XY triangular-lattice fragment of five spins with a uniform cavity mode

With Pauli matrices X, Y, Z, and no cut-off on the quanta, whose energy is the unit,
H = h + a†a + gV(a + a†), g = 0.4,
h = X₁ + X₂ + X₃ + X₄ + X₅ − 0.25(X₁X₂ + Y₁Y₂ + X₁X₃ + Y₁Y₃ + X₂X₃ + Y₂Y₃ + X₃X₄ + Y₃Y₄ + X₃X₅ + Y₃Y₅ + X₄X₅ + Y₄Y₅),
V = Z₁ + Z₂ + Z₃ + Z₄ + Z₅.
Enclose the lowest energy E.

Bounds are rounded outwards (lower ones down, upper ones up). Gaps come from the printed numbers.

h has the lowest level −6.573. With |A|² = A†A, dropping |a + gV|² leaves h − 0.16V² ≥ −7.419, where
V² = 5 + 2(Z₁Z₂ + Z₁Z₃ + Z₁Z₄ + Z₁Z₅ + Z₂Z₃ + Z₂Z₄ + Z₂Z₅ + Z₃Z₄ + Z₃Z₅ + Z₄Z₅).
The bound ignores the commutators
C = [h, V] = −2i(Y₁ + Y₂ + Y₃ + Y₄ + Y₅),
D = [V, C] = −4(X₁ + X₂ + X₃ + X₄ + X₅),
C†C = 20 + 8(Y₁Y₂ + Y₁Y₃ + Y₁Y₄ + Y₁Y₅ + Y₂Y₃ + Y₂Y₄ + Y₂Y₅ + Y₃Y₄ + Y₃Y₅ + Y₄Y₅).

Eigenstates have ⟨[H, Va]⟩ = ⟨(C − V)a − gV²⟩ = 0. Adding cg times this and its adjoint turns the square into |a + g(1 − c)V − gcC|², and leaves h − g²[(1 + c²)V² − c(1 − c)D + c²C†C]. Its lowest level, a lower bound on E for any c, is at least −7.095 at c = 0.15, −7.050 at 0.2, −7.038 at 0.25, −7.057 at 0.3 and −7.205 at 0.4 (near the best of eleven values tried, 8 ms in all). For c = 0.25 the operator is
h − 0.17V² + 0.03D − 0.01C†C = −1.05 + 0.88(X₁ + X₂ + X₃ + X₄ + X₅) − 0.25(X₁X₂ + X₁X₃ + X₂X₃ + X₃X₄ + X₃X₅ + X₄X₅) − 0.33(Y₁Y₂ + Y₁Y₃ + Y₂Y₃ + Y₃Y₄ + Y₃Y₅ + Y₄Y₅) − 0.34(Z₁Z₂ + Z₁Z₃ + Z₁Z₄ + Z₁Z₅ + Z₂Z₃ + Z₂Z₄ + Z₂Z₅ + Z₃Z₄ + Z₃Z₅ + Z₄Z₅) − 0.08(Y₁Y₄ + Y₁Y₅ + Y₂Y₄ + Y₂Y₅).

The adiabatic bound works with the coordinate q = (a + a†)/2 instead. The zero-point energy of an oscillator of frequency κ gives a†a ≥ (1 − κ²)q² − (1 − κ)/2, and what is left can be minimized at each q. The lowest level of h + 0.8qV is concave in q, so it lies above its chords, and its slope is at most 4 in size. At q = 0, ±0.4, …, ±2.4 it is at least −6.573, −6.728, −7.183, −7.907, −8.858, −9.985, −11.239. With κ = 0.3 the worst piece is −5.735 − 1.81q + 0.91q² − 0.35, at q ≈ 0.995, so E ≥ −6.986. A finer and wider grid gives −6.955 at κ = 0.3, and a coherent state at q = 0 gives E ≤ −6.572.

Ritz gives −6.749 with 1 quantum, −6.805 with 2, −6.8427 with 4 and −6.85094 with 8. From below, E ≥ x if every 32×32 pivot Fₙ = h + n − x − (n + 1)g²VFₙ₊₁⁻¹V is positive, where a completed square shows Fₙ ≥ n/2 for large n. With that and Ritz at 27 quanta, E is in [−6.8510504, −6.8510503] (40 ms). Relative to the shift from h's level (≈ 0.278) the gaps are 204% (square), 67% (commutator) and 37% (adiabatic).

uncertified means | h | V² | D | C†C
lowest level at c = 0 | −6.21 | 7.56 | 19.45 | 12.63
at c = 0.25 | −6.21 | 7.55 | 19.45 | 12.67
Ritz state, with ⟨a†a⟩ ≈ 0.34 | −6.13 | 6.30 | 18.75 | 23.69

As g varies, with the lower bounds on the left:
g | square | commutator (c) | adiabatic (κ) | E | coherent state
0.1 | −6.613 | −6.593 (0.2) | −6.593 (0.96) | [−6.585, −6.584] | −6.572
0.2 | −6.738 | −6.654 (0.2) | −6.648 (0.85) | [−6.620, −6.619] | −6.572
0.3 | −6.978 | −6.779 (0.2) | −6.749 (0.65) | [−6.693, −6.692] | −6.572
0.4 | −7.419 | −7.038 (0.25) | −6.955 (0.3) | [−6.852, −6.851] | −6.572
0.6 | −10.205 | −10.019 (0.1) | −10.332 (0.05) | [−9.869, −9.868] | −9.834
0.8 | −16.564 | −16.502 (0.05) | −16.932 (0) | [−16.440, −16.439] | −16.427